Onsager's bound for Tm⁹⁺

In atomic units and in the continuum, 60 electrons around a fixed charge 69 have H = Σ (pᵢ²/2 − 69/rᵢ) + Σ 1/rᵢⱼ, with 1770 pairs. Bound the lowest energy E.

Final and intermediate bounds are rounded outwards (lower ones down, upper ones up), with their coefficients rounded in the safe direction. Gaps and percentages come from the printed numbers.

1. Bare shells. The repulsion is positive and can be dropped. The levels −4761/(2n²), with 2n² places each, fill as 2, 8, 18, 32, so E ≥ −(4761/2)·(2 + 8/4 + 18/9 + 32/16) ≥ −19050.

2. Screened shells. Let v = δ/(e^(δr) − 1). Lowering the centrifugal 1/r² to v² + δv makes −69v solvable (Eckart), with levels −(69/n − nδ/2)²/2 for all ℓ < n. Once n²δ ≥ 138 a level counts as 0, which is higher. Their filled sum is at least
S = −(69 − δ/2)² − 4(69/2 − δ)² − 9(23 − 3δ/2)² − 16(69/4 − 2δ)² = −19044 + 2070δ − 177δ²/2.
A cloud with potential Q(1/r − v) turns p²/2 − 69/r into Q/69 of the screened operator plus 1 − Q/69 of the bare one, and each is filled separately.

3. Onsager's inequality. The kernel (1 − e^(−μr))/r < 1/r is positive definite, and completing its square about a potential u(r)/r with u(0) = 0 gives Σ 1/rᵢⱼ ≥ Σ u(rᵢ)/rᵢ − ½∫(u′² + u″²/μ²)dr − 30μ. For u = Q(1 − rv) the integral term is Q²(δ + δ³/(5μ²))(15 − π²)/36, and (15 − π²)/36 < 1/7. The best μ/δ is near (Q²/525)^(1/3). Here and below, the rows show the best Q from a scan of integers, and a few others.
Q = 30, μ = 1.2δ: E ≥ (10/23)S − (13/23)·19050 − (900/7 + 900/(35·1.2²) + 60·1.2/2)δ ≥ −19050 + 717.5δ − 38.48δ², at least −15710 for δ = 9.3.
Q = 45, μ = 1.6δ: E ≥ (15/23)S − (8/23)·19050 − (2025/7 + 2025/(35·1.6²) + 60·1.6/2)δ ≥ −19050 + 990.1δ − 57.72δ², at least −14810 for δ = 8.6.
Q = 60, μ = 1.9δ: E ≥ (20/23)S − (3/23)·19050 − (3600/7 + 3600/(35·1.9²) + 60·1.9/2)δ ≥ −19050 + 1200δ − 76.96δ², at least −14380 for δ = 7.8.
Q = 69, μ = 2.1δ: E ≥ S − (4761/7 + 4761/(35·2.1²) + 60·2.1/2)δ ≥ −19050 + 1296δ − 88.5δ², at least −14310 for δ = 7.3.

4. A trial state. For this bound, take the filling 1s² 2p⁶ 2s² 3d¹⁰ 3s² 3p⁶ 4f¹⁴ 4s² 4p⁶ 4d¹⁰, which needn't be the atom's own. Average over determinants and drop exchange. By Newton's theorem each pair repels by at most ⟨1/r⟩ of its later member, so each subshell sees a point charge Z* and can be hydrogenic. Within a nodeless one there is a further factor 1 − C(4n, 2n)/16ⁿ, at most 5/8 for 1s, 0.73 for 2p, 0.78 for 3d and 0.81 for 4f. Some combination of hydrogenic 3d and 4d is orthogonal to the 3d already chosen, and serves as 4d with energy at most −Z*²/32; likewise for 2s, 3s, 3p, 4s and 4p.
1s²: Z* = 69 − 5/16 = 68.6875, energy −2·68.6875²/2 ≤ −4717
2p⁶: Z* = 69 − 2 − 2.5·0.73 = 65.175, energy −6·65.175²/8 ≤ −3185
2s²: Z* = 69 − 8 − 0.5 = 60.5, energy −2·60.5²/8 ≤ −915
3d¹⁰: Z* = 69 − 10 − 4.5·0.78 = 55.49, energy −10·55.49²/18 ≤ −1710
3s²: Z* = 69 − 20 − 0.5 = 48.5, energy −2·48.5²/18 ≤ −261
3p⁶: Z* = 69 − 22 − 2.5 = 44.5, energy −6·44.5²/18 ≤ −660
4f¹⁴: Z* = 69 − 28 − 6.5·0.81 = 35.735, energy −14·35.735²/32 ≤ −558
4s²: Z* = 69 − 42 − 0.5 = 26.5, energy −2·26.5²/32 ≤ −43
4p⁶: Z* = 69 − 44 − 2.5 = 22.5, energy −6·22.5²/32 ≤ −94
4d¹⁰: Z* = 69 − 50 − 4.5 = 14.5, energy −10·14.5²/32 ≤ −65
The sum is −12208, and rounding up, E ≤ −12200.

Result: −14310 ≤ E ≤ −12200. Relative to the trial state's total binding, 12200, the gaps are 56.1% (no repulsion) and 17.3% (Onsager). Screening with Q = 69 closes 69.2% of the first gap.

Uncertified slack: at Q = 69 and δ = 7.3 the true one-particle levels are 1s² −2135, 2s² −370, 2p⁶ −366, 3s² −73, 3p⁶ −69, 3d¹⁰ −60, 4s² −3.5, 4p⁶ −1.2, with 24 left near zero. They sum to about −8380, against S ≈ −8649, so step 2 loses 269. A numerical mean field with exchange gives −12917, which is 717 below the trial bound. That leaves 1124 of the gap 2110 to Onsager's step and that estimate's own error.

Second case. Onsager's bound for Bi²³⁺. 60 electrons around a fixed charge 83 have H = Σ (pᵢ²/2 − 83/rᵢ) + Σ 1/rᵢⱼ, with 1770 pairs.

1. Bare shells. The levels −6889/(2n²), with 2n² places each, fill as 2, 8, 18, 32, so E ≥ −(6889/2)·(2 + 8/4 + 18/9 + 32/16) ≥ −27560.

2. Screened shells. Their filled sum is at least
S = −(83 − δ/2)² − 4(83/2 − δ)² − 9(83/3 − 3δ/2)² − 16(83/4 − 2δ)² = −27556 + 2490δ − 177δ²/2.

3. Onsager's inequality. The kernel (1 − e^(−μr))/r < 1/r is positive definite, and completing its square about a potential u(r)/r with u(0) = 0 gives Σ 1/rᵢⱼ ≥ Σ u(rᵢ)/rᵢ − ½∫(u′² + u″²/μ²)dr − 30μ. The best μ/δ is near (Q²/525)^(1/3).
Q = 30, μ = 1.2δ: E ≥ (30/83)S − (53/83)·27560 − (900/7 + 900/(35·1.2²) + 60·1.2/2)δ ≥ −27560 + 717.5δ − 31.99δ², at least −23540 for δ = 11.
Q = 45, μ = 1.6δ: E ≥ (45/83)S − (38/83)·27560 − (2025/7 + 2025/(35·1.6²) + 60·1.6/2)δ ≥ −27560 + 990.1δ − 47.99δ², at least −22460 for δ = 10.
Q = 60, μ = 1.9δ: E ≥ (60/83)S − (23/83)·27560 − (3600/7 + 3600/(35·1.9²) + 60·1.9/2)δ ≥ −27560 + 1200δ − 63.98δ², at least −21940 for δ = 9.4.
Q = 69, μ = 2.1δ: E ≥ (69/83)S − (14/83)·27560 − (4761/7 + 4761/(35·2.1²) + 60·2.1/2)δ ≥ −27560 + 1296δ − 73.58δ², at least −21860 for δ = 8.8.

4. A trial state.
1s²: Z* = 83 − 5/16 = 82.6875, energy −2·82.6875²/2 ≤ −6837
2p⁶: Z* = 83 − 2 − 2.5·0.73 = 79.175, energy −6·79.175²/8 ≤ −4701
2s²: Z* = 83 − 8 − 0.5 = 74.5, energy −2·74.5²/8 ≤ −1387
3d¹⁰: Z* = 83 − 10 − 4.5·0.78 = 69.49, energy −10·69.49²/18 ≤ −2682
3s²: Z* = 83 − 20 − 0.5 = 62.5, energy −2·62.5²/18 ≤ −434
3p⁶: Z* = 83 − 22 − 2.5 = 58.5, energy −6·58.5²/18 ≤ −1140
4f¹⁴: Z* = 83 − 28 − 6.5·0.81 = 49.735, energy −14·49.735²/32 ≤ −1082
4s²: Z* = 83 − 42 − 0.5 = 40.5, energy −2·40.5²/32 ≤ −102
4p⁶: Z* = 83 − 44 − 2.5 = 36.5, energy −6·36.5²/32 ≤ −249
4d¹⁰: Z* = 83 − 50 − 4.5 = 28.5, energy −10·28.5²/32 ≤ −253
The sum is −18867, and rounding up, E ≤ −18860.

Result: −21860 ≤ E ≤ −18860. Relative to the trial state's total binding, 18860, the gaps are 46.1% (no repulsion) and 15.9% (Onsager). Screening with Q = 69 closes 65.5% of the first gap.

Uncertified slack: at Q = 69 and δ = 8.8 the true one-particle levels are 1s² −3149, 2s² −590, 2p⁶ −584, 3s² −151, 3p⁶ −146, 3d¹⁰ −136, 4s² −36, 4p⁶ −33, 4d¹⁰ −26, 4f¹⁴ −14. They sum to about −14246, against (69/83)S − (14/83)·27560 ≈ −15038, so step 2 loses 792. A numerical mean field with exchange gives −19888, which is 1028 below the trial bound. That leaves 1180 of the gap 3000 to Onsager's step and that estimate's own error.